The vorticity at which a superconducting ring nucleates in a non-uniform field

The linearized Ginzburg–Landau operator H = (−i∇ − A)² acts on the continuum ring 1/3 < r < 1, with ∂ψ/∂r = 0 at r = 1/3 and ∂ψ/∂r = −½ψ at r = 1. The field is B = −4 + 8r², in the hole too, plus a line of 0.5 flux quanta at the centre, so A_φ = 0.5/r − 2r + 2r³. Which angular factor e^(imφ) has the lowest level E, and what is E?

Bounds are rounded outwards (lower ones down, upper ones up). Gaps come from the printed numbers.

The enclosed flux is Φ = 0.5 − 2r² + 2r⁴ quanta, and sector m has the potential (m − Φ)²/r². Since 0 ≤ Φ ≤ 0.5, any m < 0 or m > 1 has a higher potential everywhere than the nearer of those two, and can't be lowest. Put r = 1/3 + (2/3)x and call the radial function f(x). For f > 0 obeying the boundary conditions, a sector's lowest level lies within the range of Hf/f (Barta). When its numerator and denominator are expanded in x^j(1 − x)^(n − j), with n the larger degree, Hf/f is a weighted mean of the ratios of their coefficients. Numerical solutions suggest separating the sectors at 2.2.

m = 0: Hf = [−(6561 + 26244x + 26244x²)f″ − (13122 + 26244x)f′ + (2401 − 10976x + 7840x² + 23296x³ − 20096x⁴ − 26624x⁵ + 10240x⁶ + 16384x⁷ + 4096x⁸)f]/(2916 + 11664x + 11664x²), with f′(1) = −(1/3)f(1) and f′(0) = 0.
  f = 7 − x², f′ = −2x,
  Hf/f = (29929 + 1900x + 157455x² + 174048x³ − 148512x⁴ − 209664x⁵ + 91776x⁶ + 141312x⁷ + 18432x⁸ − 16384x⁹ − 4096x¹⁰)/(20412 + 81648x + 78732x² − 11664x³ − 11664x⁴).
The ratios are 29929/20412 ≈ 1.47, 301190/285768 ≈ 1.05, 1521360/1732104 ≈ 0.88, 5093568/6006960 ≈ 0.85, 11923254/13256136 ≈ 0.90, 19153260/19525536 ≈ 0.98, 20453796/19502208 ≈ 1.05, 14101776/13075344 ≈ 1.08, 6147657/5642460 ≈ 1.09, 1666494/1417176 ≈ 1.18, 236196/157464 ≈ 1.50, all below 2.2.

m = 1: Hf = [−(6561 + 26244x + 26244x²)f″ − (13122 + 26244x)f′ + (12769 + 25312x + 23392x² − 18176x³ − 40832x⁴ − 26624x⁵ + 10240x⁶ + 16384x⁷ + 4096x⁸)f]/(2916 + 11664x + 11664x²).
  f = 3 + x² − x³, f′ = 2x − 3x²,
  Hf/f = (25185 + 36570x + 174799x² + 194211x³ − 124416x⁴ − 121440x⁵ + 8064x⁶ + 63360x⁷ + 49152x⁸ + 6144x⁹ − 12288x¹⁰ − 4096x¹¹)/(8748 + 34992x + 37908x² + 8748x³ − 11664x⁵).
The ratios are 25185/8748 ≈ 2.88, 313605/131220 ≈ 2.39, 1925674/868968 ≈ 2.22, 7568577/3367980 ≈ 2.25, 20421486/8520552 ≈ 2.40, 38443842/14807448 ≈ 2.60, 50418288/18055872 ≈ 2.79, 45537714/15448968 ≈ 2.95, 27702729/9083340 ≈ 3.05, 10941561/3490452 ≈ 3.13, 2611278/787320 ≈ 3.32, 295245/78732 ≈ 3.75, all above 2.2.

So the ground state has m = 0. Polynomials fitted to flatten Hf/f about the numerical energies, checked exactly, for it and for m = 1, which lies about 1.84 higher:
degree | E ≥ | E ≤ | m = 1 level ≥ | ≤ | E's gap/splitting | seconds
3 | 0.98 | 1.57 | 2.78 | 3.44 | 0.32 | 0.02
4 | 0.96 | 1.29 | 2.75 | 3.18 | 0.18 | 0.02
6 | 1.079 | 1.125 | 2.912 | 2.971 | 0.025 | 0.02
8 | 1.0977 | 1.1035 | 2.9357 | 2.9434 | 0.0032 | 0.03
11 | 1.10043 | 1.10062 | 2.93932 | 2.93956 | 1.0e-4 | 0.04
15 | 1.1005238 | 1.1005254 | 2.9394375 | 2.9394394 | 8.7e-7 | 0.07

The candidate sectors' lowest levels are about 1.101 (m = 0) and 2.939 (m = 1).

The lowest sector as B is scaled, with the flux line fixed:
factor | m | lower | upper
0.3 | 0 | 1.4197 | 1.4198
0.55 | 0 | 1.2646 | 1.2647
0.85 | 0 | 1.1387 | 1.1388
1 | 0 | 1.1005 | 1.1006
1.1 | 0 | 1.0842 | 1.0843
So E is lower at factor 0.55 than at 0.3, although the field is stronger.